Proving Temple's hypothesis for ¹A₁, ³B₂ and ³A₁ in two electrons on charges 3/2, 3/2, 3/2, 3/2 and 1 (centred square, R = 1.5 bohr)

Two electrons move in the continuum around fixed point charges: X(2), X(3), X(4) and X(5) go round a square, at a distance R from X(1) at its centre, where R = 1.5. In atomic units Ĥ = h₁ + h₂ + 1/r₁₂, with h = −∇²/2 − (3/2)/r_X(1) − (3/2)/r_X(2) − (3/2)/r_X(3) − (3/2)/r_X(4) − 1/r_X(5). Energies omit the Coulomb energy among the centres, (3/2)/1.5 + 3·(9/4)/1.5 + 2·(3/2)/2.121 + 2·(9/4)/2.121 + (3/2)/3 + (9/4)/3 ≈ 10.286. The point group is C2v, with X(1) at (0, 0, −0.11), X(2) at (0, 1.50, −0.11), X(3) at (0, 0, 1.39) and X(5) at (0, 0, −1.61) and the others placed by symmetry. In each of the sectors ¹A₁ (totally symmetric), ³B₂ (transforming like y) and ³A₁, the levels are E₀ ≤ E₁ ≤ …, with each multiplet counted once. How much repulsion must a bound on E₁ keep for Temple's inequality to bound E₀?

Bounds are rounded outwards (lower ones and ρ down, upper ones up). Gaps and widths come from the printed numbers, and the gaps are rounded up.

For a normalized ψ of K symmetrized correlated Gaussians, λ = ⟨Ĥ⟩ is an upper bound and r = (Ĥ − λ)ψ is the residual. If λ < ρ ≤ E₁, then (Ĥ − E₀)(Ĥ − ρ) ≥ 0, which gives Temple's E₀ ≥ λ − ‖r‖²/(ρ − λ). Even with half its kinetic energy, h is certified to stay above −6.3. So with T the electrons' kinetic energy and any s > 0, Ĥ + c ≥ (T + s)/2 for c = 12.6 + s/2. Dividing the product by Ĥ + c discounts the residual's short wavelengths, and gives the weighted bound E₀ ≥ λ − μ(ρ + c)/(ρ − λ) for a certified μ ≥ 2⟨r|(T + s)⁻¹|r⟩. Both norms are rounded up far enough to cover the rounding of λ.

The states of h below −1.58 are counted by the eigenvalues above 1 of its Birman–Schwinger kernel. Expanding that in 1020 Sturmians, with a bound on the rest, shows that eigenvalue number 17 is at most 0.976, so there are only 16: 8×a₁ + 4×b₂ + 3×b₁ + a₂. Gaussian orbitals |i⟩ approximate those, and 4×a₁ + 3×b₂ + b₁ + a₂ more, marked °, allow for correlation. Bounds on their residuals prove h ≥ Σ eᵢ|i⟩⟨i| − 1.58(1 − P), where P projects on all 25. These are the main ones used below, with their radius about the centre of charge, their mean inverse distance from each kind of centre (which shows where they sit) and their e:

orbital | √⟨r²⟩ | ⟨1/r_X(1)⟩ | ⟨1/r_X(2)⟩ | ⟨1/r_X(3)⟩ | ⟨1/r_X(5)⟩ | e
1a₁ | 1.04 | 1.54 | 0.70 | 0.76 | 0.62 | −4.817
1b₂ | 1.58 | 0.75 | 1.01 | 0.52 | 0.50 | −3.776
2a₁ | 1.55 | 0.78 | 0.53 | 1.36 | 0.59 | −3.650
3a₁ | 1.74 | 0.88 | 0.99 | 0.49 | 0.53 | −3.147
4a₁ | 1.9 | 0.83 | 0.49 | 0.67 | 1.08 | −2.850
2b₂ | 2.1 | 0.55 | 0.54 | 0.58 | 0.47 | −2.306
5a₁ | 2.3 | 0.53 | 0.45 | 0.51 | 0.41 | −2.072
3b₂ | 2.7 | 0.53 | 0.51 | 0.39 | 0.38 | −1.907
6a₁ | 2.8 | 0.50 | 0.37 | 0.55 | 0.40 | −1.868
8a₁ | 3.3 | 0.50 | 0.41 | 0.33 | 0.38 | −1.631
6b₂° | 2.4 | 0.83 | 0.63 | 0.52 | 0.46 | −1.089
10a₁° | 2.4 | 0.75 | 0.50 | 0.65 | 0.70 | −1.057

Without repulsion a configuration has its bare energy, the sum of its e. A state with an electron outside P is only known to lie above −4.817 − 1.58 = −6.397, a ceiling on every bound from these orbitals. Bazley's projection restores part of the repulsion: by Cauchy–Schwarz, 1/r₁₂ is at least the operator that is (Q r₁₂ Q)⁻¹ on a set Q of configurations and 0 elsewhere, so that replacement lowers every level. A bound is set either by an eigenvalue of the matrix inside Q or by something left outside. Q starts from the lowest two configurations. Each later step adds the lowest one outside if that holds the bound down, and otherwise the one that gains most at that step. The first few give a certificate: with their bare energies D on a diagonal and a rounded matrix M ≥ Q r₁₂ Q, completing squares in D + M⁻¹ − x leaves as many negative ones as there are eigenvalues below x. That is done with the exact M⁻¹ and shown rounded, without terms under 0.0005, and rounding M and x can leave it a little below the table's row for the same configurations. The conclusions use each table's last row, and not these short certificates. Each table also shows how far below λ the two bounds on E₀ fall with that ρ, rounded up.

¹A₁ has 12·13/2 (a₁⊗a₁) + 7·8/2 (b₂⊗b₂) + 4·5/2 (b₁⊗b₁) + 2·3/2 (a₂⊗a₂) = 119 configurations. With K = 256 (66 s), λ = −8.742928, ‖r‖² = 0.0961, s = 2, c = 13.6 and μ = 2.38×10⁻⁵.

added to Q | its bare energy | ρ set by | ρ | ρ − λ | Temple gap | weighted gap
nothing |  | 1a₁ 2a₁ | −8.467 | 0.275928 | 0.349 | 0.000443
(1a₁)² | −4.817 − 4.817 = −9.634 | 1a₁ 2a₁ | −8.467 | 0.275928 | 0.349 | 0.000443
1a₁ 2a₁ | −4.817 − 3.650 = −8.467 | 1a₁ 3a₁ | −7.964 | 0.778928 | 0.124 | 0.000173
1a₁ 3a₁ | −4.817 − 3.147 = −7.964 | Q's matrix | −7.804 | 0.938928 | 0.103 | 0.000147
1a₁ 6a₁ | −4.817 − 1.868 = −6.685 | Q's matrix | −7.787 | 0.955928 | 0.101 | 0.000145
1a₁ 10a₁° | −4.817 − 1.057 = −5.874 | Q's matrix | −7.777 | 0.965928 | 0.0995 | 0.000144
2a₁ 3a₁ | −3.650 − 3.147 = −6.797 | Q's matrix | −7.771 | 0.971928 | 0.0989 | 0.000143
all 119 |  | Q's matrix | −7.732 | 1.010928 | 0.0951 | 0.000139

Dropping the repulsion already gives ρ > λ. For the first three, with x = −7.805:

rows of M | rows of M⁻¹, to four decimals | diagonal of D + M⁻¹ − x
1.334  −0.053  −0.303 | 0.7808  0.0331  0.1313 | −1.0482
−0.053  1.510  −0.066 | 0.0331  0.6647  0.0296 | 0.0027
−0.303  −0.066  1.819 | 0.1313  0.0296  0.5727 | 0.4137

The quadratic form is about −1.048(v₁ − 0.032v₂ − 0.125v₃)² + 0.430(v₃ + 0.079v₂)² + 0.0011v₂². Outside Q nothing is below 1a₁ 4a₁ at −7.667, so E₁ ≥ −7.805, against the table's −7.804.

³B₂ has 12·7 (a₁⊗b₂) + 4·2 (b₁⊗a₂) = 92 configurations. With K = 256 (76 s), λ = −8.0389941, ‖r‖² = 0.0696, s = 2, c = 13.6 and μ = 1.42×10⁻⁵.

added to Q | its bare energy | ρ set by | ρ | ρ − λ | Temple gap | weighted gap
nothing |  | 1b₂ 2a₁ | −7.426 | 0.6129941 | 0.114 | 0.0001431
1a₁ 1b₂ | −4.817 − 3.776 = −8.593 | 1b₂ 2a₁ | −7.426 | 0.6129941 | 0.114 | 0.0001431
1b₂ 2a₁ | −3.776 − 3.650 = −7.426 | 1a₁ 2b₂ | −7.123 | 0.9159941 | 0.0760 | 0.0001005
1a₁ 2b₂ | −4.817 − 2.306 = −7.123 | Q's matrix | −6.960 | 1.0789941 | 0.0646 | 0.0000874
3a₁ 2b₂ | −3.147 − 2.306 = −5.453 | Q's matrix | −6.954 | 1.0849941 | 0.0642 | 0.0000870
2a₁ 3b₂ | −3.650 − 1.907 = −5.557 | Q's matrix | −6.949 | 1.0899941 | 0.0639 | 0.0000867
1b₂ 6a₁ | −3.776 − 1.868 = −5.644 | Q's matrix | −6.944 | 1.0949941 | 0.0636 | 0.0000864
all 92 |  | Q's matrix | −6.925 | 1.1139941 | 0.0625 | 0.0000851

Dropping the repulsion already gives ρ > λ. For the first three, with x = −6.96:

rows of M | rows of M⁻¹, to four decimals | diagonal of D + M⁻¹ − x
1.999  −0.004  0.012 | 0.5003  0.0009  −0.0027 | −1.1327
−0.004  2.143  −0.019 | 0.0009  0.4667  0.0040 | 0.0007
0.012  −0.019  2.204 | −0.0027  0.0040  0.4538 | 0.2908

The quadratic form is about −1.133(v₁ − 0.001v₂ + 0.002v₃)² + 0.291(v₃ + 0.014v₂)² + 0.0006v₂². Outside Q nothing is below 1b₂ 3a₁ at −6.923, so E₁ ≥ −6.96.

³A₁ has 12·11/2 (a₁⊗a₁) + 7·6/2 (b₂⊗b₂) + 4·3/2 (b₁⊗b₁) + 2·1/2 (a₂⊗a₂) = 94 configurations. With K = 256 (76 s), λ = −7.894538, ‖r‖² = 0.101, s = 2, c = 13.6 and μ = 3.23×10⁻⁵.

added to Q | its bare energy | ρ set by | ρ | ρ − λ | Temple gap | weighted gap
nothing |  | 1a₁ 3a₁ | −7.964 | −0.069462 | no bound | no bound
1a₁ 2a₁ | −4.817 − 3.650 = −8.467 | Q's matrix | −7.950 | −0.055462 | no bound | no bound
1a₁ 3a₁ | −4.817 − 3.147 = −7.964 | 1a₁ 4a₁ | −7.667 | 0.227538 | 0.444 | 0.000843
1a₁ 4a₁ | −4.817 − 2.850 = −7.667 | Q's matrix | −7.446 | 0.448538 | 0.226 | 0.000444
1a₁ 8a₁ | −4.817 − 1.631 = −6.448 | Q's matrix | −7.440 | 0.454538 | 0.223 | 0.000438
1b₂ 3b₂ | −3.776 − 1.907 = −5.683 | Q's matrix | −7.436 | 0.458538 | 0.221 | 0.000435
1b₂ 6b₂° | −3.776 − 1.089 = −4.865 | Q's matrix | −7.431 | 0.463538 | 0.218 | 0.000430
all 94 |  | Q's matrix | −7.418 | 0.476538 | 0.212 | 0.000420

In this order it takes two configurations to lift ρ above λ. For the first three, with x = −7.447:

rows of M | rows of M⁻¹, to four decimals | diagonal of D + M⁻¹ − x
1.935  −0.016  −0.046 | 0.5171  0.0044  0.0118 | −0.5029
−0.016  1.929  −0.018 | 0.0044  0.5185  0.0047 | 0.0015
−0.046  −0.018  2.027 | 0.0118  0.0047  0.4936 | 0.2736

The quadratic form is about −0.503(v₁ − 0.009v₂ − 0.023v₃)² + 0.274(v₃ + 0.018v₂)² + 0.0014v₂². Outside Q nothing is below 1a₁ 5a₁ at −6.889, so E₁ ≥ −7.447, against the table's −7.446.

Below, E₀ is enclosed by λ and the smallest gap. Separate Ritz calculations bound E₁ from above. The width of E₀'s enclosure is given relative to the ionization energy (the ion's ground energy, from a separate trial function, less this level's upper bound: −4.816 + 8.742 = 3.926 for ¹A₁, −4.816 + 8.038 = 3.222 for ³B₂, −4.816 + 7.894 = 3.078 for ³A₁).

sector | leading configurations of E₀ → E₁ (uncertified) | E₀ | width | E₁ | E₁ − E₀
¹A₁ | (1a₁)² (95%) → 1a₁ 2a₁ (94%) | [−8.743067, −8.742928] | 0.0035% | [−7.732, −7.691] | [1.010, 1.053]
³B₂ | 1a₁ 1b₂ (99%) → 1b₂ 2a₁ (98%) | [−8.0390792, −8.0389941] | 0.0026% | [−6.925, −6.914] | [1.113, 1.126]
³A₁ | 1a₁ 2a₁ (99%) → 1a₁ 3a₁ (99%) | [−7.894958, −7.894538] | 0.014% | [−7.418, −7.386] | [0.476, 0.509]

The second Ritz value of ψ's Gaussians, −6.910 in ³B₂ and −7.370 in ³A₁, is above E₁ and would be a false ρ. The lowest triplet is ³B₂, as the same methods give ³A₁ ≥ −7.894958, ³B₁ ≥ −7.119 and ³A₂ ≥ −6.470.